A ground-state bootstrap for a spin-½ chain with XIX, YY, X and Z terms

Each site n ∈ ℤ has a spin ½, with Pauli matrices Xₙ, Yₙ, Zₙ, and

H = Σₙ [−XₙXₙ₊₂ − 2 YₙYₙ₊₁ − Xₙ + 0.5 Zₙ].

Without a trial state, bound ⟨ZₙXₙ₊₂⟩ and the energy per site, e, in every translation-invariant ground state.

Bounds are rounded outwards (lower ones down, upper ones up). Widths and percentages come from the printed bounds.

A ground state is stationary and no local operator A can lower its energy, so ⟨[H, A]⟩ = 0 and ⟨A†[H, A]⟩ ≥ 0. Here

[H, Xₙ] = 2i(0.5Yₙ + 2Yₙ₋₁Zₙ + 2ZₙYₙ₊₁),
[H, Yₙ] = 2i(−0.5Xₙ − Zₙ − Xₙ₋₂Zₙ − ZₙXₙ₊₂),
[H, Zₙ] = 2i(Yₙ − 2Yₙ₋₁Xₙ − 2XₙYₙ₊₁ + Xₙ₋₂Yₙ + YₙXₙ₊₂).

A semidefinite program over locally translation-invariant density matrices on four spins gives only ⟨ZₙXₙ₊₂⟩ ≥ −1. Each line adds one equation, or the real part of one inequality, rescaled and with its strings translated to the origin. It was picked for its gain and brevity, from up to 12 violated ones tried at that step. Its value at the previous optimum and the program's new bound follow.
- A = 2X₁ − iY₁ − 2iZ₁Y₂: ⟨18X₁ − 17Z₁ + 2X₁X₂ + 4X₁Z₂ + 66Y₁Y₂ + 36X₁X₃ − 32Y₁Y₃ + 4X₁X₂Z₃ − 8Y₁Z₂Y₃ + 4X₁Z₂X₄⟩ ≥ 36 (was 0.00), and now ⟨ZₙXₙ₊₂⟩ ≥ −0.994.
- A = 2X₁X₂ − Z₁Z₂: ⟨X₁ − 2Z₁ + 10Y₁Y₂ + 2X₁X₃ + 8Y₁Y₃⟩ ≥ 0 (was −7.78), and now ⟨ZₙXₙ₊₂⟩ ≥ −0.888.
- A = Y₁: ⟨X₁ + 2Z₁ + 2X₁Z₃ + 2Z₁X₃⟩ = 0 (was −1.15), and now ⟨ZₙXₙ₊₂⟩ ≥ −0.721.
- A = X₁ − 2iY₁ + Z₁: ⟨5X₁ + 7Z₁ − 16Y₁Y₂ − 20X₁X₃ + 2X₁Z₃ + 2Z₁X₃⟩ ≤ −12 (was −6.59), and now ⟨ZₙXₙ₊₂⟩ ≥ −0.675.

Starting afresh from ⟨ZₙXₙ₊₂⟩ ≤ 1:
- A = Y₁: ⟨X₁ + 2Z₁ + 2X₁Z₃ + 2Z₁X₃⟩ = 0 (was 2.00), and still ⟨ZₙXₙ₊₂⟩ ≤ 1.
- A = X₁Z₂ + Z₁X₂: ⟨2X₁ − Z₁ + 8Y₁Y₂ + 4X₁X₃ + 8Y₁Y₃⟩ ≥ 0 (was −8.00), and now ⟨ZₙXₙ₊₂⟩ ≤ 0.731.
- A = Y₁Z₂: ⟨4X₁ + X₁Z₂ − 2Y₁Y₂ + 2Z₁Z₂ − 2X₁Y₂Y₃ + 4Y₁X₂Y₃ + 2Z₁Z₂X₃ − 2Y₁Y₂X₄ + 2X₁Z₃Z₄⟩ = 0 (was −1.38), and now ⟨ZₙXₙ₊₂⟩ ≤ 0.709.
- A = X₁ − 2iY₁ + Z₁: ⟨5X₁ + 7Z₁ − 16Y₁Y₂ − 20X₁X₃ + 2X₁Z₃ + 2Z₁X₃⟩ ≤ −12 (was −8.95), and now ⟨ZₙXₙ₊₂⟩ ≤ 0.697.

Starting afresh from e ≤ 2.325:
- A = 2X₁ − iZ₁Y₂: ⟨4X₁ − 5Z₁ + 40Y₁Y₂ + 8X₁X₃ − 16Y₁Y₃⟩ ≥ 16 (was −54.67), and now e ≤ 0.075.
- A = X₁X₂ − Z₁Z₂: ⟨2X₁ − Z₁ + 8Y₁Y₂ + 4X₁X₃ + 8Y₁Y₃⟩ ≥ 0 (was −6.91), and now e ≤ −0.187.
- A = X₁X₂ − 2Y₁Y₂ − Z₁Z₂: ⟨2X₁ − 9Z₁ − 8X₁X₂ + 8Y₁Y₂ + 20X₁X₃ + 8Y₁Y₃ − 8X₁X₄⟩ ≥ 0 (was −8.65), and now e ≤ −0.243.

The state may be averaged over complex conjugation and over the Pauli strings that commute with H, which settles many equations. With the remaining ones that fit the window (for single strings A within it), and the inequalities of all A on k adjacent spins, the bounds are as follows. Widths are those of e, relative to the estimate |e| ≈ 2.42737 from the trial state below.

spins | k | equations | ⟨ZₙXₙ₊₂⟩ | e | width / |e| | time
3 | 1 | 1 | −0.715 to 0.772 | −2.700 to −0.118 | 106% | 0.07 s
4 | 2 | 6 | −0.498 to 0.524 | −2.565 to −0.726 | 76% | 0.1 s
5 | 3 | 28 | −0.145 to −0.004 | −2.487 to −2.071 | 17% | 2 s
6 | 3 | 120 | −0.137 to −0.048 | −2.465 to −2.247 | 9.0% | 27 s

A matrix-product state of bond dimension 32 has ⟨ZₙXₙ₊₂⟩ = −0.1213 and proves e ≤ −2.42737. On five spins:

conditions | ⟨ZₙXₙ₊₂⟩
equations only | −0.611 to 0.634
equations, k = 1 | −0.388 to 0.484
equations, k = 2 | −0.225 to 0.244
equations, k = 3 | −0.145 to −0.004
e ≤ −2.42737 only | −0.275 to 0.073
equations, k = 3, e ≤ −2.42737 | −0.134 to −0.076

The interval from commutators, of width 0.141, is 2.5 times narrower than the one from the trial energy, of width 0.348. On five spins positivity alone gives e ≥ −2.487, and commutators add nothing to these digits. Without a trial state, the best bounds are −0.137 ≤ ⟨ZₙXₙ₊₂⟩ ≤ −0.048 and −2.465 ≤ e ≤ −2.247. They come from the first table's row for six spins. The programs' certificates are not printed.